Fermions at fillings 1/3, 4/9 and 2/3 of the lowest Landau level, with V₁ = 1, V₃ = 1 and V₅ = 0.3

Spin-polarized fermions on the infinite plane are confined to the lowest Landau level, with ν particles per flux quantum. A pair with relative angular momentum m costs Vₘ, with V₁ = 1, V₃ = 1 and V₅ = 0.3, and all others zero. We bound e, the least energy per particle, in this projected model.

Bounds are rounded outwards: lower ones down, and upper ones (the trial states' energies) up. Gaps and percentages come from the printed numbers.

The guiding centres Rⱼ have a structure factor s = ⟨|Σⱼ exp(ik·Rⱼ)|²⟩/N ≥ 0, averaged over angles and without the mean density's peak. Write x = k² and [f] = ∫s f exp(−x/2) dx. A particle has on average aₘ = 2ν − 2(−1)ᵐ + [Lₘ] ≥ 0 partners of relative angular momentum m, with Laguerre's Lₘ(x). The statistics make aₘ = 0 for even m. Pairs of holes can't be negative in number either, so aₘ ≥ 8 − 4/ν for odd m. With U = L₁ + L₃ + 0.3L₅ = 23/10 − (11/2)x + 3x² − (2/3)x³ + (1/16)x⁴ − (1/400)x⁵, e = ½ΣVₘaₘ = 2.3ν + 2.3 + [U]/2. Since s ≥ 0, any W ≤ U has [W] ≤ [U]. A certificate is a W whose moment the constraints bound from below. Interval arithmetic proves each inequality for all x > 0.

Those are the pair constraints. For three-fermion operators O, ⟨O†O + OO†⟩ ≥ 0 gives matrix conditions on the same unknowns. T2 is for a pair with odd m and a hole with angular momentum j about it, up to some m + j. Its diagonal is aₘ/4 + [ψ] ≥ 1, where ψ = 2(i!/(i + l)!) xˡ Lᵢ⁽ˡ⁾(x)² exp(−x/2), i = min(m, j) and l = |m − j|. T1 is for three particles, up to some total angular momentum, and starts with 3a₁ + a₃ ≥ 16 − 16/(3ν).

ν = 1/3.
W = −1.703L₀ − 0.83L₂ + 0.407L₃ − 0.431L₄ + 0.067L₅ − 0.116L₆ = −2.606 + 2.524x − 3.265x²/2 + 2.967x³/6 − 1.836x⁴/24 + 0.629x⁵/120 − 0.116x⁶/720 ≤ U

x | 0.5 | 1 | 1.6 | 4 | 6.8 | 10 | 15.6
U | 0.220 | −0.807 | −1.167 | −0.927 | −8.716 | −44.37 | −493
W | −1.695 | −1.291 | −1.170 | −1.858 | −8.729 | −48.06 | −493

So [W] = −7.108 + 5.212ν + 0.407a₃ + 0.067a₅, and e ≥ 46/15 − 1007/375 = 143/375.

ν = 4/9. Use T2 for m = 1 and j = 1, with ψ = 2(1 − x)² exp(−x/2). The optimum with pair constraints alone violates it, with a₁/4 + [ψ] = 0.839.
W = −2.39L₀ + 0.2315L₁ − 1.11L₂ + 0.028L₃ − 0.643L₄ − 0.135L₆ + 0.926ψ = −4.0185 + 5.2865x − 6.909x²/2 + 5.244x³/6 − 2.668x⁴/24 + 0.81x⁵/120 − 0.135x⁶/720 + 0.926ψ ≤ U

x | 0.5 | 1 | 1.7 | 4 | 7.8 | 10 | 14.9
U | 0.220 | −0.807 | −1.169 | −0.927 | −15.28 | −44.37 | −374
W | −1.776 | −1.417 | −1.170 | −2.267 | −15.29 | −45.76 | −375

So [W] = −8.149 + 8.037ν + 0.028a₃ + 0.926(a₁/4 + [ψ] − 1), and e ≥ 299/90 − 2.2885 = 18607/18000.

ν = 2/3.
W = −1.84L₀ − 0.67L₂ + 0.67L₃ − 0.17L₄ + 0.3L₅ = −1.71 − 1.49x + 3.32x²/2 − 2.99x³/6 + 1.33x⁴/24 − 0.3x⁵/120 ≤ U

x | 0.5 | 1 | 2.5 | 4 | 7 | 9.5 | 15
U | 0.220 | −0.807 | −0.919 | −0.927 | −9.822 | −35.16 | −390
W | −2.099 | −1.985 | −0.926 | −1.377 | −10.69 | −35.38 | −425

So [W] = −3.08 + 0.67(a₃ − 2) + 0.3(a₅ − 2), and e ≥ 23/6 − 1.54 = 172/75.

Upper bounds come from Hartree–Fock states. Uniform occupation gives 2νΣVₘ, and each density wave adds its direct energy less its exchange. Laughlin's 1/p state has aₘ = 0 for m < p, so its energy is at most the largest that the constraints then allow.

State | ν = 1/3 | ν = 4/9 | ν = 2/3
uniform occupation | 1.534 | 2.045 | 3.067
stripes | 0.969 (period 5.4) | 1.520 (period 5.5) | 2.785 (period 5.4)
triangular Wigner crystal | 1.152 | 1.868 | 2.876 (of holes)
triangular crystal of 2-particle bubbles | 0.869 | 1.534 | 2.735 (of holes)
triangular crystal of 3-particle bubbles | 1.122 | 1.568 | 2.861 (of holes)
Laughlin fluid | 1.811 (1/3) | – | –
domains of Laughlin's 1/3 and 2/3 | – | 2.509 | 3.206

Optimized lower bounds follow, first from the pair constraints up to a given m, and last with one group of them left out.

Constraints | ν = 1/3 | ν = 4/9 | ν = 2/3 | Time
m ≤ 5 | 0 | 0.456 | 2.299 | 0.03 s
m ≤ 7 | 0.384 | 0.994 | 2.492 | 0.03 s
m ≤ 11 | 0.402 | 1.003 | 2.501 | 0.05 s
m ≤ 15 | 0.415 | 1.017 | 2.507 | 0.07 s
m ≤ 19 | 0.426 | 1.023 | 2.513 | 0.09 s
pairs and T1 to 15 | 0.426 | 1.194 | 2.513 | 0.2 s
pairs and T2 to 4 | 0.426 | 1.063 | 2.513 | 0.1 s
pairs and T2 to 10 | 0.576 | 1.245 | 2.588 | 0.4 s
pairs and T1 to 15 and T2 to 16 | 0.632 | 1.290 | 2.616 | 1.4 s
m ≤ 19 without aₘ ≥ 0 | 0.258 | 0.982 | 2.513 | –
m ≤ 19 without hole pairs | – | – | 2.429 | –

With gaps relative to the best trial energy:
At ν = 1/3, 0.632 ≤ e ≤ 0.869 (27%); T1 and T2 close 47% of the gap that pairs leave.
At ν = 4/9, 1.290 ≤ e ≤ 1.520 (15%); T1 and T2 close 54% of the gap that pairs leave.
At ν = 2/3, 2.616 ≤ e ≤ 2.735 (4.4%); T1 and T2 close 46% of the gap that pairs leave.

The first amplitudes at the relaxations' optima are uncertified, and 0 means under 0.0005.

m | 1 | 3 | 5 | 7
ν = 1/3: aₘ with pair constraints | 0.85 | 0 | 0 | 5.67
with T1 and T2 | 0.91 | 0 | 1.20 | 2.88
in the best trial state | 1.04 | 0.37 | 1.08 | 1.63
ν = 4/9: aₘ with pair constraints | 1.65 | 0 | 1.33 | 4.93
with T1 and T2 | 1.40 | 0.55 | 2.11 | 2.73
in the best trial state | 1.48 | 1.07 | 1.64 | 2.12
ν = 2/3: aₘ with pair constraints | 2.43 | 2.00 | 2.00 | 4.83
with T1 and T2 | 2.45 | 2.00 | 2.60 | 3.44
in the best trial state | 2.52 | 2.19 | 2.54 | 2.81